Borromean windows of AABC and its parts, in hollow wells

Particles move in the three-dimensional continuum at zero total momentum, with H = Σkᵢpᵢ² + gΣxᵢⱼ v(rᵢⱼ), p = −i∇ and v(r) = −r² exp(−r). Here k = ħ²/2m is 1 for A, 1/10 for B and 1/3 for C, and x is 0.91 for AA, 1 for AB, 0.85 for AC and 0 for BC. Like particles are bosons. For AAB, AAC, ABC and AABC, numbered as written, bound the critical g above which H has negative spectrum. Which can be bound while none of their parts is?

Bounds are rounded outwards (lower ones down, upper ones up), which can only narrow a proved window. The table's ratios come from the printed bounds, and are also rounded outwards.

Counting nodes at zero energy shows that p² + gv first binds at g₀ ∈ [0.21685, 0.21686]. So a pair binds at g₀(kᵢ + kⱼ)/x, which is in [0.4765, 0.4767] for AA, [0.2385, 0.2386] for AB and [0.3401, 0.3402] for AC.
If the kinetic energy T is at least Σaᵢⱼpᵢⱼ², with each pᵢⱼ conjugate to rᵢⱼ, then H ≥ 0 for g ≤ g₀ min(a/x). The naive shares (kᵢ + kⱼ)/(number of bodies − 1) drop each pair's overall motion, and Hall and Post's (kᵢ + kⱼ)(mᵢ + mⱼ)/Σm do not. Better still, take a simplex with squared edges Dᵢⱼ, put (Dⱼₗ − Dᵢₗ)/2Dᵢⱼ of each spectator's pₗ into pᵢⱼ, match T whenever pᵢ = −pⱼ and the rest vanish, and tune D until a is nearly proportional to x. Shares and their equations are exact rationals, used unrounded, and decimals of a/x are rounded down. In the other direction, a trial state has negative energy above g = ⟨T⟩/⟨−Σxv⟩.

AAB. For AA and AB, the naive a/x = (1.098, 11/20) gives 0.1192, and Hall and Post's (0.3663, 1.008) gives only 0.0794. Edges D₁₂ = 48 and D₁₃ = 29 give p₁₂ = (p₁ − p₂)/2 and p₁₃ = (p₁ − p₃)/2 − (19/58)p₂. Matching needs
a₁₂ + 1.3698 a₁₃ ≈ 2
(1/4) a₁₂ + 1.0297 a₁₃ ≈ 1.1
so T ≈ 0.8042 p₁₂² + 0.8730 (p₁₃² + p₂₃²). Now a/x ≥ (0.8836, 0.8730), and nothing binds up to 0.1893. A Gaussian with ⟨r²⟩ ≈ (82.7, 50.9) has ⟨T⟩ ≤ 0.09908 and ⟨Σxv⟩ ≤ −0.3565, so its energy is negative from g = 0.2780.

AAC. For AA and AC, the naive a/x = (1.098, 0.7843) gives 0.1700, and Hall and Post's (0.8791, 1.254) gives 0.1906. Edges D₁₂ = 32 and D₁₃ = 23 give p₁₂ = (p₁ − p₂)/2 and p₁₃ = (p₁ − p₃)/2 − (9/46)p₂. Matching needs
a₁₂ + (512/529) a₁₃ = 2
(1/4) a₁₂ + (578/529) a₁₃ = 4/3
so T = (142/135) p₁₂² + (529/540) (p₁₃² + p₂₃²). Now a/x ≥ (1.155, 1.152), and nothing binds up to 0.2498. A Gaussian with ⟨r²⟩ ≈ (70.1, 51.6) has ⟨T⟩ ≤ 0.1192 and ⟨Σxv⟩ ≤ −0.3265, so its energy is negative from g = 0.3651.

ABC. For AB and AC, the naive a/x = (11/20, 0.7843) gives 0.1192, and Hall and Post's (0.8642, 0.4481) gives only 0.0971. Edges D₁₂ = 37, D₁₃ = 72 and D₂₃ = 57 give p₁₂ = (p₁ − p₂)/2 − (15/74)p₃, p₁₃ = (p₁ − p₃)/2 + (5/36)p₂ and p₂₃ = (p₂ − p₃)/2 + (35/114)p₁. Matching needs
a₁₂ + 0.1304 a₁₃ + 0.0372 a₂₃ ≈ 1.1
0.4938 a₁₂ + a₁₃ + 0.6513 a₂₃ ≈ 1.333
0.0884 a₁₂ + 0.4082 a₁₃ + a₂₃ ≈ 0.4333
so T ≈ 0.9899 p₁₂² + 0.8435 p₁₃² + 0.001535 p₂₃². Now a/x ≥ (0.9899, 0.9923), and nothing binds up to 0.2146. A Gaussian with ⟨r²⟩ ≈ (48.1, 77.7, 62.4) has ⟨T⟩ ≤ 0.07104 and ⟨Σxv⟩ ≤ −0.2246, so its energy is negative from g = 0.3163.

AABC. For AA, AB and AC, the naive a/x = (0.7326, 11/30, 0.5228) gives 0.0795, and Hall and Post's (0.2930, 0.8066, 0.4183) gives only 0.0635. Edges D₁₂ = 115, D₁₃ = 72, D₁₄ = 106 and D₃₄ = 73 give p₁₂ = (p₁ − p₂)/2, p₁₃ = (p₁ − p₃)/2 − (43/144)p₂ − (11/48)p₄, p₁₄ = (p₁ − p₄)/2 − (9/212)p₂ + (1/212)p₃ and p₃₄ = (p₃ − p₄)/2 + (17/73)(p₁ + p₂). Matching needs
a₁₂ + 1.2756 a₁₃ + 0.5885 a₁₄ ≈ 2
(1/4) a₁₂ + 1.0406 a₁₃ + 0.2475 a₁₄ + 0.0714 a₃₄ ≈ 1.1
(1/4) a₁₂ + 0.5365 a₁₃ + 1.2093 a₁₄ + 0.5371 a₃₄ ≈ 1.333
0.1467 a₁₃ + 0.5095 a₁₄ + a₃₄ ≈ 0.4333
so T ≈ 0.6806 p₁₂² + 0.7434 (p₁₃² + p₂₃²) + 0.6307 (p₁₄² + p₂₄²) + 0.002930 p₃₄². Now a/x ≥ (0.7479, 0.7433, 0.7420), and nothing binds up to 0.1609. A Gaussian with ⟨r²⟩ ≈ (73.8, 47.6, 65.6, 45.7) has ⟨T⟩ ≤ 0.1347 and ⟨Σxv⟩ ≤ −0.5698, so its energy is negative from g = 0.2364.

Sums of correlated Gaussians (their number and time in brackets) give upper bounds. A cluster also has negative spectrum once any part of it does, which gives the better upper bound 0.2386 for ABC (from AB). The last column is the critical g relative to the g at which one of the cluster's pairs first binds, so it is at most 1.
cluster | critical g ≥ | ≤, small basis | ≤, large basis | ratio
AAB | 0.1893 | 0.2230 (8, 0.2 s) | 0.2218 (32, 1.1 s) | [0.793, 0.930]
AAC | 0.2498 | 0.2980 (8, 0.2 s) | 0.2966 (32, 1.4 s) | [0.734, 0.873]
ABC | 0.2146 | 0.2439 (8, 0.1 s) | 0.2392 (32, 1.0 s) | [0.899, 1.000]
AABC | 0.1609 | 0.2029 (10, 0.3 s) | 0.2018 (48, 5.7 s) | [0.674, 0.847]
AAB is bound with no bound part for 0.2218 < g ≤ 0.2385. AAC is bound with no bound part for 0.2966 < g ≤ 0.3401. For ABC no window below the pair's 0.2385 is proved. AABC has negative spectrum before any pair does, but AAB is only excluded up to 0.1893, so which of them binds first is undecided.